The ground-state spin of Fe₁₄ as a gyroelongated hexagonal bipyramid

All 14 sites are Fe³⁺ (s = 5/2). H = Σ J Sᵢ·Sⱼ over 36 bonds (model values, cm⁻¹):
J = 20 on the path 1–2–…–12, 1–6, 1–7, 1–8, 1–13, 2–8, 2–9, 2–13, 3–9, 3–10, 3–13, 4–10, 4–11, 4–13, 5–11, 5–12, 5–13, 6–12, 6–13, 7–12, 7–14, 8–14, 9–14, 10–14, 11–14, 12–14
Without diagonalizing, which total spin from 0 to 35 has the least energy E(S)? M is the total Sᶻ.

Bounds are rounded outwards (lower ones down, upper ones up). Differences and the percentage come from the printed bounds.

Lieb–Mattis fails on the loop 1–2–8–1, with its 3 antiferromagnetic bonds. A best collinear state turns 2, 4, 6, 7, 9, 11 down and frustrates 12 bonds, for an energy −4500 + 2×1500 = −1500 and |M| = 5. Others tie with it at |M| = 0.

S(A) sums the spins on the sites A, and a ⊗ b → c gives the sizes of two spins and of their sum. In a coupled state Sᵢ acts as gᵢS(A) (projection theorem), with g = 1 at first. Joining A to B adds the energy K times the product S(A)·S(B), where K = Σ J gᵢgⱼ over the bonds between them:
  Align S(1,3,5) to 15/2: g = 1/3.
  Align S(2,4,6) to 15/2: g = 1/3.
  Align S(7,9,11) to 15/2: g = 1/3.
  Align S(8,10,12) to 15/2: g = 1/3.
  S(7,9,11) with S(8,10,12), 15/2 ⊗ 15/2 → 7: product (56 − 63.75 − 63.75)/2 = −35.75, K = 6×20×(1/3)×(1/3) = 40/3, energy −1430/3; g scales by 1/2 and 1/2.
  S(7…12) with S₁₄, 7 ⊗ 5/2 → 9/2: product (24.75 − 56 − 8.75)/2 = −20, K = 6×20×(1/6) = 20, energy −400; g scales by (56 − 20)/24.75 = 16/11 and −5/11.
  S(1,3,5) with S(2,4,6), 15/2 ⊗ 15/2 → 7: product (56 − 63.75 − 63.75)/2 = −35.75, K = 6×20×(1/3)×(1/3) = 40/3, energy −1430/3; g scales by 1/2 and 1/2.
  S(1…6) with S₁₃, 7 ⊗ 5/2 → 9/2: product (24.75 − 56 − 8.75)/2 = −20, K = 6×20×(1/6) = 20, energy −400; g scales by (56 − 20)/24.75 = 16/11 and −5/11.
  S(1…6,13) with S(7…12,14), 9/2 ⊗ 9/2 → 0: product (0 − 24.75 − 24.75)/2 = −24.75, K = 12×20×(8/33)×(8/33) = 5120/363, energy −3840/11.
So min E ≤ −2×1430/3 − 2×400 − 3840/11 = −69380/33, with S = 0. A matrix-product state certifies E(0) ≤ −2183.4. Any sector with a lower bound above that is out.

Split H − 157.5M into solvable pieces and their symmetry images, whose minima add up to a lower bound. M′ is a piece's own M:
  5 S(1,2,8)² − 35M′ is least at spin 5/2: 5×8.75 − 35×(5/2) = −43.75 [12 images]
  5 S(1,2,13)² − 26.25M′ is least at spin 5/2: 5×8.75 − 26.25×(5/2) = −21.875 [12 images]
Bonds in several pieces get their full J: 2×10 = 20 on 1–2, 1–7, 1–13 (and bonds equivalent by symmetry). The pieces' fields total 3×35 + 2×26.25 = 157.5 on 1…12; 6×26.25 = 157.5 on 13, 14. Subtract the squares' s(s+1) terms, 3150. The sum is −12×43.75 − 12×21.875 − 3150 = −3937.5, so at M = S, E(S) ≥ −3937.5 + 157.5S. That reaches −2183.4 at S ≈ 11.14, and excludes S ≥ 12.

A moment bound minimizes ⟨H⟩ requiring only ⟨O†O⟩ ≥ 0 for spin polynomials O of a given degree (at degree 3, scalars and vectors on connected sites), and that S² acts as S(S+1) in the moments used. Optimality adds two facts about a sector's lowest state: ⟨[H, Sᵢ·Sⱼ×Sₖ]⟩ = 0, and ⟨[O, [H, O]]⟩ ≥ 0 for O = Σ c Sᵢ·Sⱼ. Certified bounds on E(S) (costs are for S = 0), with a dash where one wasn't run:
S | multiplets | degree 1 (9 moments, <0.1 s) ≥ | degree 2 (231, 0.3 s) ≥ | + optimality (231, 0.4 s) ≥ | + degree 3 (2557, 16 s) ≥ | trial ≤
0 | 5.6×10⁷ | −2625.1 | −2276.1 | −2264.2 | −2225.8 | −2183.4
1 | 1.7×10⁸ | −2615.1 | −2265.8 | −2254.5 | −2217.9 | −2172.4
2 | 2.6×10⁸ | −2595.1 | −2245.0 | −2234.6 | −2199.2 | −2127.0
3 | 3.4×10⁸ | −2565.1 | −2213.8 | −2204.4 | −2170.0 | –
4 | 4.0×10⁸ | −2525.1 | −2172.3 | – | – | –
5 | 4.4×10⁸ | −2475.1 | −2120.4 | – | – | –
6 | 4.5×10⁸ | −2415.1 | −2058.1 | – | – | –
7 | 4.4×10⁸ | −2345.1 | −1985.4 | – | – | –
8 | 4.2×10⁸ | −2265.1 | −1902.3 | – | – | –
9 | 3.8×10⁸ | −2175.1 | – | – | – | –
10 | 3.3×10⁸ | −2075.1 | – | – | – | –
11 | 2.8×10⁸ | −1965.1 | – | – | – | –
The spins not listed are already excluded.

Degree 1 removes S = 9, 10 and 11; degree 2 removes S = 4 to 8; optimality removes none; degree 3 removes S = 3. E(0) is enclosed to 42.4 cm⁻¹ (1.9% of 2183.4). The bounds don't decide among S = 0, 1 and 2. The trial energy for S = 1 is 11 cm⁻¹ above that for 0, and E(1) is enclosed to 45.5.

Uncertified, symmetrized ⟨Sᵢ·Sⱼ⟩ at S = 0 in the last relaxation (trial state in brackets), for one bond of each symmetry class: −2.90 (−3.82) on 1–2, −3.04 (−2.02) on 1–7, −3.33 (−3.26) on 1–13.